Bazley's bounds for two particles in a two-dimensional trap, with softened dipolar repulsion

Two particles in ℝ² have H = ½(p₁² + p₂² + r₁² + r₂²) + V in oscillator units, with V = 3/(1 + r³) at distance r. E is the second level with relative angular momentum 1 (as for polarized fermions) and an unexcited centre of mass.

Bounds are rounded outwards (lower ones down, upper ones up). Gaps and other percentages come from the printed numbers.

Write the state as f(r) times the free r exp(−r²/4). On f, H = 3 + K + V, and means ⟨…⟩ have the weight r³ exp(−r²/2). Here Krᵏ = k rᵏ − k(k + 2) rᵏ⁻², so Kr² = −8 + 2r² and Kr⁴ = −24r² + 4r⁴. ⟨Krᵏ⟩ = 0 and ⟨r⟩ = μ = (3/2)√(π/2) ≈ 1.879971 give ⟨r²⟩ = 4, ⟨r³⟩ = 5μ, ⟨r⁴⟩ = 24, ⟨r⁵⟩ = 35μ, ⟨r⁶⟩ = 192, ⟨r⁷⟩ = 315μ, ⟨r⁸⟩ = 1920, ⟨r⁹⟩ = 3465μ and ⟨r¹¹⟩ = 45045μ.

K has eigenfunctions f₀ = 1, f₁ = 1 − (1/4)r² and f₂ = 1 − (1/2)r² + (1/24)r⁴, at 0, 2 and 4, and ⟨f₁²⟩ = ⟨1 − (1/2)r² + (1/16)r⁴⟩ = 1 − 2 + 3/2 = 1/2 and ⟨f₂²⟩ = ⟨1 − r² + (1/3)r⁴ − (1/24)r⁶ + (1/576)r⁸⟩ = 1 − 4 + 8 − 8 + 10/3 = 1/3. If P projects on the first n, Schwarz's inequality gives Bazley's V ≥ P(PV⁻¹P)⁻¹P. K plus this smaller operator is an n × n matrix with all other levels untouched, so its levels are lower bounds. V⁻¹ = (1 + r³)/3 needs
⟨f₀|1 + r³|f₀⟩ = ⟨1 + r³⟩ = 1 + 5μ
⟨f₀|1 + r³|f₁⟩ = ⟨1 − (1/4)r² + r³ − (1/4)r⁵⟩ = 1 − 1 + 5μ − (35/4)μ = −(15/4)μ
⟨f₁|1 + r³|f₁⟩ = ⟨1 − (1/2)r² + r³ + (1/16)r⁴ − (1/2)r⁵ + (1/16)r⁷⟩ = 1/2 + (115/16)μ
⟨f₀|1 + r³|f₂⟩ = ⟨1 − (1/2)r² + r³ + (1/24)r⁴ − (1/2)r⁵ + (1/24)r⁷⟩ = (5/8)μ
⟨f₁|1 + r³|f₂⟩ = ⟨1 − (3/4)r² + r³ + (1/6)r⁴ − (3/4)r⁵ − (1/96)r⁶ + (1/6)r⁷ − (1/96)r⁹⟩ = −(155/32)μ
⟨f₂|1 + r³|f₂⟩ = ⟨1 − r² + r³ + (1/3)r⁴ − r⁵ − (1/24)r⁶ + (1/3)r⁷ + (1/576)r⁸ − (1/24)r⁹ + (1/576)r¹¹⟩ = 1/3 + (565/64)μ.
Normalized, V⁻¹ ≈ [[3.467, −3.323, 0.6784], [−3.323, 9.342, −7.435], [0.6784, −7.435, 16.93]], which is inverted before rounding.
For n = 2, inverting and adding K gives [[0.438, 0.156], [0.156, 2.162]], with second eigenvalue 1.3 + √(0.862² + 0.156²) ≈ 2.176 < 4, so E − 3 ≥ 2.176.
For n = 3, inverting and adding K gives [[0.5173, 0.2576, 0.0924], [0.2576, 2.2928, 0.1183], [0.0924, 0.1183, 4.1073]], with second eigenvalue 2.320 < 6, so E − 3 ≥ 2.319.

Rayleigh–Ritz in the same functions gives upper bounds. Here are the bounds on E − 3, with gaps relative to V's shift of this level, about 0.484.
n | lower | upper | gap
2 | 2.176 | 2.604 | 88%
3 | 2.319 | 2.504 | 38%
4 | 2.400 | 2.490 | 19%
8 | 2.4776 | 2.4838 | 1.3%
16 | 2.483619 | 2.483678 | 0.012%
32 | 2.483661 | 2.483676 | 0.0031%
The last step divides the gap by 0.012/0.0031 ≈ 3.9, and 96% of the rest is the lower bound's, measured from the middle of the final enclosure. Inner projections and Rayleigh–Ritz on 24 powers of r, odd ones included (0.26 s), give 2.4836754645 ≤ E − 3 ≤ 2.4836754701. Altogether 5.4836754645 ≤ E ≤ 5.4836754701.